A one-dimensional mixture of two Bose gases and two Fermi gases with contact repulsion

Spinless particles fill an infinite line, with ħ = 1, total density 1 and pair potentials λc δ(x − x′). We bound the ground-state energy per particle, E, at λ = 0.05, 0.1, 0.5 and 10.

Species | Density | Mass | c with A | c with B | c with C | c with D
A (boson) | 0.3 | 1 | 3 | 1 | 1 | 0
B (boson) | 0.4 | 1 | 1 | 4 | 6 | 2
C (fermion) | 0.1 | 1 | 1 | 6 | – | 4
D (fermion) | 0.2 | 1 | 0 | 2 | 4 | –

Bounds on E and e(γ) are rounded outwards (lower ones down, upper ones up). Gaps come from the printed numbers.

A Lieb–Liniger gas of density n, inverse mass μ and coupling g has the energy density μn³e(γ)/2, with γ = g/(μn). Here e rises from γ at weak coupling to π²/3, and is enclosed from its integral equation, at the unrounded γ. The lowest state of any symmetry is bosonic, so this is a lower bound for any set of species that share μ and g. Split H into such pieces, where the μ's of those that hold a species add to at most its 1/mass, and the g's of those that hold a pair to at most its λc. The pieces' energies add to a lower bound. Like fermions never meet, so their coupling counts as ∞.

λ | Piece | n | μ | g | γ | e(γ) ≥ | Energy
0.05 | ABC | 0.8 | 0.42 | 0.05 | 0.149 | 0.1258 | 0.01353
0.05 | BCD | 0.7 | 0.21 | 0.1 | 0.680 | 0.4717 | 0.01699
0.05 | BC | 0.5 | 0.32 | 0.05 | 0.313 | 0.2446 | 0.00489
0.05 | CD | 0.3 | 0.05 | 0.1 | 6.67 | 2.003 | 0.00135
0.05 | A | 0.3 | 0.58 | 0.1 | 0.575 | 0.4109 | 0.00322
0.05 | D | 0.2 | 0.74 | ∞ | ∞ | 3.289 | 0.00974
So E ≥ 0.0497. Unused coupling: BC 0.1.
0.1 | ABC | 0.8 | 0.35 | 0.1 | 0.357 | 0.27476 | 0.02462
0.1 | BCD | 0.7 | 0.34 | 0.2 | 0.840 | 0.55839 | 0.03256
0.1 | BC | 0.5 | 0.23 | 0.0975 | 0.848 | 0.56230 | 0.00808
0.1 | CD | 0.3 | 0.073 | 0.2 | 9.13 | 2.2454 | 0.00221
0.1 | A | 0.3 | 0.65 | 0.2 | 1.03 | 0.65163 | 0.00572
0.1 | B | 0.4 | 0.08 | 0.0025 | 0.0781 | 0.069252 | 0.00018
0.1 | C | 0.1 | 0.007 | ∞ | ∞ | 3.2898 | 0.00001
0.1 | D | 0.2 | 0.587 | ∞ | ∞ | 3.2898 | 0.00772
So E ≥ 0.0811. Unused coupling: BC 0.2025.
0.5 | ABC | 0.8 | 0.33 | 0.5 | 1.89 | 1.012 | 0.0855
0.5 | BCD | 0.7 | 0.52 | 1 | 2.75 | 1.283 | 0.1144
0.5 | BC | 0.5 | 0.15 | 0.5 | 6.67 | 2.003 | 0.0188
0.5 | A | 0.3 | 0.67 | 1 | 4.98 | 1.764 | 0.0160
0.5 | D | 0.2 | 0.48 | ∞ | ∞ | 3.289 | 0.0063
So E ≥ 0.241. Unused coupling: BC 1, CD 1.
10 | ABC | 0.8 | 0.69 | 10 | 18.1 | 2.674 | 0.4723
10 | BCD | 0.7 | 0.31 | 20 | 92.2 | 3.151 | 0.1675
10 | A | 0.3 | 0.31 | 20 | 215 | 3.229 | 0.0135
10 | D | 0.2 | 0.69 | ∞ | ∞ | 3.289 | 0.0091
So E ≥ 0.662. Unused coupling: BB 10, BC 30, CD 20.

From above, a group of species shares one Lieb–Liniger wavefunction, with μ averaged over its particles and g over its pairs. Groups that overlap are independent, and add the mean field λc n n′ for each two of their species. Separate domains divide the line; n is then the density inside one, and its energy is weighted by its share.

λ | Group | Domain (share) | n | μ | g | γ | e(γ) ≤ | Energy
0.05 | A | 1 (1) | 0.3 | 1 | 0.15 | 0.500 | 0.3660 | 0.00494
0.05 | B | 1 (1) | 0.4 | 1 | 0.2 | 0.500 | 0.3660 | 0.01171
0.05 | C | 1 (1) | 0.1 | 1 | ∞ | ∞ | 3.290 | 0.00165
0.05 | D | 1 (1) | 0.2 | 1 | ∞ | ∞ | 3.290 | 0.01316
Mean field adds 0.03150, so E ≤ 0.0630.
0.1 | A | 1 (1) | 0.3 | 1 | 0.3 | 1.00 | 0.6393 | 0.00863
0.1 | B | 1 (1) | 0.4 | 1 | 0.4 | 1.00 | 0.6393 | 0.02046
0.1 | C | 1 (1) | 0.1 | 1 | ∞ | ∞ | 3.290 | 0.00165
0.1 | D | 1 (1) | 0.2 | 1 | ∞ | ∞ | 3.290 | 0.01316
Mean field adds 0.06300, so E ≤ 0.1069.
0.5 | A | 1 (0.81) | 10/27 | 1 | 1.5 | 4.05 | 1.595 | 0.0328
0.5 | B | 1 (0.81) | 40/81 | 1 | 2 | 4.05 | 1.595 | 0.0778
0.5 | D | 1 (0.81) | 20/81 | 1 | ∞ | ∞ | 3.290 | 0.0201
0.5 | C | 2 (0.19) | 10/19 | 1 | ∞ | ∞ | 3.290 | 0.0456
Mean field adds 0.1728, so E ≤ 0.350.
10 | A | 1 (0.39) | 10/13 | 1 | 30 | 39.0 | 2.978 | 0.2643
10 | D | 1 (0.39) | 20/39 | 1 | ∞ | ∞ | 3.290 | 0.0865
10 | B | 2 (0.48) | 5/6 | 1 | 40 | 48.0 | 3.033 | 0.4213
10 | C | 3 (0.13) | 10/13 | 1 | ∞ | ∞ | 3.290 | 0.0973
So E ≤ 0.870.

Method | λ = 0.05 | λ = 0.1 | λ = 0.5 | λ = 10
E ≥, pieces of one species (0.09 s per λ) | 0.0314 | 0.0438 | 0.095 | 0.158
E ≥, pieces of up to two species (0.09 s) | 0.0442 | 0.0704 | 0.201 | 0.491
E ≥, pieces of up to three species (0.1 s) | 0.0497 | 0.0811 | 0.241 | 0.662
E ≥, pieces of up to four species (0.1 s) | 0.0497 | 0.0811 | 0.241 | 0.662
E ≤, all independent | 0.0630 | 0.1069 | 0.411 | 6.459
E ≤, one group | 1.6450 | 1.6450 | 1.645 | 1.645
E ≤, all apart | 0.2145 | 0.3014 | 0.682 | 1.523
E ≤, best grouping | 0.0630 | 0.1069 | 0.350 | 0.870
best gap/upper bound | 21% | 24% | 31% | 24%